A particle in a polyiamond of 19 triangles

·· ·· ▼A ▲B ·· ··
▲C ▼D ▲E ▼F ▲G ▼H
▼I ▲J ▼K ▲L ▼M ▲N
▲O ▼P ▲Q ▼R ▲S ··

These equilateral triangles of side 1 are joined along their common edges. Bound the lowest eigenvalue λ₁ of the continuum −∇² with hard walls. Where is the particle?

Bounds are rounded outwards (lower ones down, upper ones up), and the tabulated levels μ are rounded down. Gaps come from the printed bounds.

The area is 19√3/4, so Faber–Krahn gives λ₁ ≥ 2.208. Along the three lattice directions, chord lengths ℓ are at most (4, 3, 3) in E, F, J, K and P; (3, 3, 3) in G, L, M, Q and R; (3, 3, 2) in C, D and I. Each chord costs at least π²/ℓ², |∇ψ|² is 2/3 of the three squared derivatives' sum, and no triangle, listed or not, has a smaller Σ1/ℓ² than the first, so λ₁ ≥ (2π²/3)(1/16 + 1/9 + 1/9) ≥ 1.873.

Crouzeix–Raviart functions are linear on each triangle and match only at edge midpoints. Their lowest level μ obeys μu = 16u − 4s, where s sums u over the other edges of an edge's two triangles. By Collatz–Wielandt, the largest s/u for any positive u on the 21 inner edges bounds μ from below:

edge | u | s | s/u ≤
AB | 11 | 37 | 3.364
BF | 37 | 11 + 61 + 54 = 126 | 3.406
CD | 18 | 17 + 45 = 62 | 3.445
CI | 17 | 18 + 40 = 58 | 3.412
DE | 45 | 18 + 61 + 74 = 153 | 3.400
EF | 61 | 37 + 45 + 74 + 54 = 210 | 3.443
EK | 74 | 45 + 61 + 70 + 79 = 255 | 3.446
FG | 54 | 37 + 61 + 32 + 55 = 185 | 3.426
GH | 32 | 54 + 55 = 109 | 3.407
GM | 55 | 54 + 32 + 67 + 36 = 189 | 3.437
IJ | 40 | 17 + 70 + 48 = 135 | 3.375
JK | 70 | 74 + 40 + 48 + 79 = 241 | 3.443
JP | 48 | 40 + 70 + 23 + 31 = 164 | 3.417
KL | 79 | 74 + 70 + 67 + 61 = 272 | 3.444
LM | 67 | 55 + 79 + 61 + 36 = 231 | 3.448
LR | 61 | 79 + 67 + 35 + 28 = 209 | 3.427
MN | 36 | 55 + 67 = 122 | 3.389
OP | 23 | 48 + 31 = 79 | 3.435
PQ | 31 | 48 + 23 + 35 = 106 | 3.420
QR | 35 | 61 + 31 + 28 = 120 | 3.429
RS | 28 | 61 + 35 = 96 | 3.429

So μ ≥ 16 − 4×231/67 = 148/67, from LM. Liu's bound 1/λ₁ ≤ 1/μ + (0.1893h)² allows for what such functions miss on triangles of side h. With h = 1 it gives λ₁ ≥ 2.046. From above, take a continuous piecewise linear ψ with these values on the lattice with h = 1/2, where dots lie on the wall:

         ·   ·   ·
           ·   1   ·
     ·   ·   ·   5   ·   ·   ·
   ·   6  10  12  10   4   ·
 ·   6  14  18  17  10   ·
   ·  10  18  19  13   5   ·
     ·  11  16  12   ·   ·   ·
   ·   4   8   8   4   ·
 ·   ·   ·   ·   ·   ·   ·

With Σψ² = 3027 and Σψψ′ = 7425 over neighbouring pairs, λ₁ ≤ 32(9081 − 7425)/(9081 + 7425) ≤ 3.211. On finer meshes, the same two methods give:

h | edges | μ | lower | upper | gap/upper | time
1/2 | 99 | 2.6429 | 2.581 | 3.204 | 19% | 20 ms
1/4 | 426 | 2.7807 | 2.763 | 2.981 | 7.3% | 30 ms
1/8 | 1764 | 2.8336 | 2.829 | 2.910 | 2.8% | 60 ms
1/16 | 7176 | 2.8543 | 2.853 | 2.885 | 1.1% | 0.5 s (also bounding λ₂ to λ₅)

Given λ₂ ≥ 6.48 from the last mesh, Lehmann–Goerisch with 2045 quartic functions narrows this to 2.86849 ≤ λ₁ ≤ 2.86862.

From the largest down, the probabilities in the best trial state, and in brackets those of the Crouzeix–Raviart eigenvector at h = 1 (both uncertified), are K 21.6% (17.4%), L 15.0% (15.2%), E 12.8% (11.7%), J 11.3% (9.0%), M 6.6% (9.2%), F 6.4% (8.2%), R 5.2% (6.0%), G 5.2% (7.1%), P 4.4% (3.8%), Q 2.9% (2.2%), D 2.8% (2.4%), I 2.7% (1.9%) and the other seven together 3.1% (5.9%).